Casimir inequalities for a spin-(½, 3/2, ½) Heisenberg strip with three sites, one triangle and one square per cell

Each cell n ∈ ℤ has spins aₙ, bₙ and cₙ of lengths ½, 3/2 and ½ (ħ = 1), and

H = Σₙ [2 (aₙ·bₙ + bₙ·cₙ) + aₙ·cₙ + cₙ·aₙ₊₁ + cₙ·aₙ₊₂].

Bound the ground-state energy per cell, e, in exact rationals by adding angular momenta.

Bounds and percentage ranges are rounded outwards (lower ends down, upper ends up), but a fraction's decimal after ≈ is rounded to the nearest. The gap and percentages come from the printed bounds.

Averaged over n, let x = ⟨aₙ·bₙ + bₙ·cₙ⟩/2, y = ⟨aₙ·cₙ⟩, z = ⟨cₙ·aₙ₊₁⟩ and u = ⟨cₙ·aₙ₊₂⟩, so that e = 4x + y + z + u. A block here is two groups of spins, with one coupling inside each and one between them. The pairs in a group of total length A add up to [A(A + 1) − Σs(s + 1)]/2, and groups of lengths A ≥ B have a scalar product in [−B(A + 1), AB]. A block's lowest level, averaged over its images under the lattice's symmetries, is a linear inequality on the means, and a linear program combines these.

Single bonds give x ≥ −5/4, y ≥ −3/4, z ≥ −3/4 and u ≥ −3/4, so e ≥ −5 − 3/4 − 3/4 − 3/4 = −29/4 = −7.25.

Blocks of three spins:
- (a₁ + b₁ + c₁)² ≥ 3/4 (spin ½ or more) puts its three pairs' sum at or above (3/4 − 2×3/4 − 15/4)/2, so 2x + y ≥ −9/4 (the last optimum had −13/4).
- c₁·(b₁ + a₂) ≥ −½×(2 + 1), so x + z ≥ −3/2 (was −2).
- c₁·(b₁ + a₃) ≥ −½×(2 + 1), so x + u ≥ −3/2 (was −2).
Then e = (2x + y) + (x + z) + (x + u) ≥ −9/4 − 3/2 − 3/2 = −21/4 = −5.25. An optimal point is x = −5/4, y = 1/4, z = −1/4, u = −1/4. Such blocks of four, five or six gain nothing in x, y, z and u alone.

Bring in the uncoupled p = ⟨bₙ·aₙ₊₁ + cₙ·bₙ₊₁⟩/2, which must cancel in the end:
- With b₁ + a₂ of length 1 or 2, 4 c₁·(b₁ + a₂) + b₁·a₂ is at least −4 − 5/4 = −21/4 or −6 + 3/4 = −21/4, so 4x + 4z + p ≥ −21/4.
- With c₁ + a₃ of length 0 or 1, −2 b₂·(c₁ + a₃) + 3 c₁·a₃ is at least 0 − 9/4 = −9/4 or −3 + 3/4 = −9/4, so 3u − 4p ≥ −9/4.
Then e = (3/16)x + (2x + y) + (1/4)(4x + 4z + p) + (13/16)(x + u) + (1/16)(3u − 4p) ≥ −15/64 − 9/4 − 21/16 − 39/32 − 9/64 = −165/32 ≈ −5.1563. An optimal point is x = −5/4, y = 1/4, z = −5/32, u = −1/4, p = 3/8.

Bring in the uncoupled q = ⟨aₙ·aₙ₊₁ + cₙ·cₙ₊₁⟩/2 and r = ⟨bₙ·aₙ₊₂ + cₙ·bₙ₊₂⟩/2, which must cancel in the end:
- With a₂ + b₂ + c₂ and c₁ + a₃ of lengths (½, 0), (½, 1), (3/2, 0), (3/2, 1), (5/2, 0) or (5/2, 1), −6 (c₁ + a₃)·(a₂ + b₂ + c₂) + 4 (a₂·b₂ + a₂·c₂ + b₂·c₂) + 3 c₁·a₃ is at least −45/4, −45/4, −21/4, −45/4, 19/4 or −29/4, so 8x + 4y − 12z + 3u − 12p − 12q ≥ −45/4.
- With b₁ + a₂ + a₃ of length ½, 3/2 or 5/2, 5 c₁·(b₁ + a₂ + a₃) + b₁·a₂ + b₁·a₃ + a₂·a₃ is at least −15/4 − 9/4 = −6, −25/4 − 3/4 = −7 or −35/4 + 7/4 = −7, so 5x + 5z + 5u + p + q + r ≥ −7.
- With b₁ + c₁ of length 1 or 2, −4 a₃·(b₁ + c₁) + b₁·c₁ is at least −2 − 5/4 = −13/4 or −4 + 3/4 = −13/4, so x − 4u − 4r ≥ −13/4.
- With a₂ + a₃ of length 0 or 1, −2 b₁·(a₂ + a₃) + 3 a₂·a₃ is at least 0 − 9/4 = −9/4 or −3 + 3/4 = −9/4, so −2p + 3q − 2r ≥ −9/4.
Then e = (137/196)x + (45/49)(2x + y) + (1/49)(8x + 4y − 12z + 3u − 12p − 12q) + (57/245)(5x + 5z + 5u + p + q + r) + (1/49)(4x + 4z + p) + (11/196)(x − 4u − 4r) + (1/245)(−2p + 3q − 2r) ≥ −685/784 − 405/196 − 45/196 − 57/35 − 3/28 − 143/784 − 9/980 = −999/196 ≈ −5.0969. An optimal point is x = −5/4, y = 1/4, z = −29/196, u = −39/196, p = 67/196, q = −11/196, r = 137/196.

All two-group blocks of up to six among nine consecutive spins (ordered a₁, b₁, c₁, a₂, …), with 16 unknowns, give e ≥ −5.0887 from 12 inequalities, a separate certificate that is not printed. The uncoupled p, q and r were picked with hindsight, by trying subsets of the means in this program's certificate.

From above, take products of blocks in which two groups at full length are coupled to their least total spin. The projection theorem gives the moments, and a bond between blocks has their product. Periods of 1, 2 and 3 cells were searched.
- Single spins, repeated every three cells: point a₁, c₁, a₂, c₂, b₃ up and b₁, b₂, a₃, c₃ down. Then x = −3/4, y = 1/4, z = (1/4 − 2×1/4)/3 = −1/12 and u = (−2×1/4 + 1/4)/3 = −1/12, so e ≤ −35/12 ≈ −2.9167.
- Pairs, repeated every three cells: couple b₁ with a₁ to total spin 1, pointing up, so that ⟨a₁·b₁⟩ = −5/4, ⟨bᶻ₁⟩ = 5/4 and ⟨aᶻ₁⟩ = −1/4; likewise b₂ with c₂, pointing down; likewise b₃ with a₃, pointing up; point a₂ up and c₁, c₃ down. Then x = (−3×5/4 − 3×5/8)/6 = −15/16, y = 1/8, z = (−1/4 − 1/16 + 1/8)/3 = −1/16 and u = (1/8 − 1/16 − 1/4)/3 = −1/16, so e ≤ −15/4 = −3.75.
- Up to five spins, repeated every three cells: couple b₁ with a₁ + c₁ (spin 1) to total spin ½, pointing up, so that, for example, ⟨a₁·b₁⟩ = −5/4, ⟨bᶻ₁⟩ = 5/6 and ⟨aᶻ₁⟩ = −1/6; likewise b₂ with a₂ + c₂, pointing down; likewise b₃ with a₃ + c₃, pointing up. Then x = −5/4, y = 1/4, z = (−2×1/36 + 1/36)/3 = −1/108 and u = (1/36 − 2×1/36)/3 = −1/108, so e ≤ −515/108 ≈ −4.7685.

Numerically, locally translation-invariant density matrices on 9 spins certify e ≥ −4.900 (3 s for the best cluster tried), and a matrix-product state of bond dimension 32 certifies e ≤ −4.865 (4 s). The gap between the rational bounds −5.0887 (from all two-group blocks) and −515/108 is 0.320, about 6.6% of |e| ≈ 4.865. By the numerical bounds, the rational lower bound's own error is 58 to 70% of that gap.

The matrix-product state has x = −1.2330, y = 0.2436, z = −0.0693, u = −0.1082, p = 0.1369, q = −0.0229 and r = 0.3087 (uncertified). Its excess over −999/196 is the sum of each inequality's slack times its multiplier:

inequality | slack | multiplier | product
x ≥ −5/4 | 0.0170 | 137/196 | 0.0119
2x + y ≥ −9/4 | 0.0276 | 45/49 | 0.0253
8x + 4y − 12z + 3u − 12p − 12q ≥ −45/4 | 1.4994 | 1/49 | 0.0306
5x + 5z + 5u + p + q + r ≥ −7 | 0.3702 | 57/245 | 0.0861
4x + 4z + p ≥ −21/4 | 0.1777 | 1/49 | 0.0036
x − 4u − 4r ≥ −13/4 | 1.2150 | 11/196 | 0.0682
−2p + 3q − 2r ≥ −9/4 | 1.2901 | 1/245 | 0.0053

These products, from the rounded means, add up to 0.2310.

With coupling J on the y, z and u bonds, e = 4x + Jy + Jz + Ju. Keep to coupled pairs. Other blocks then matter too:
- With a₁ + c₁ of length 0 or 1, 2 b₁·(a₁ + c₁) + 5 a₁·c₁ is at least 0 − 15/4 = −15/4 or −5 + 5/4 = −15/4, so 4x + 5y ≥ −15/4.
- c₁·(b₁ + a₂ + a₃) ≥ −½×(5/2 + 1), so x + z + u ≥ −7/4.
- c₁·(a₂ + a₃) ≥ −½×(1 + 1), so z + u ≥ −1.
- c₁·(a₁ + a₂ + a₃) ≥ −½×(3/2 + 1), so y + z + u ≥ −5/4.

J | optimal x, y, z, u | e ≥
0 to 20/9 | −5/4, 1/4, −1/4, −1/4 | −5 − (1/4)J
20/9 to 5 | −3/4, −3/20, −3/4, −1/4 | −3 − (23/20)J
5 to 8 | −5/8, −1/4, −3/4, −1/4 | −5/2 − (5/4)J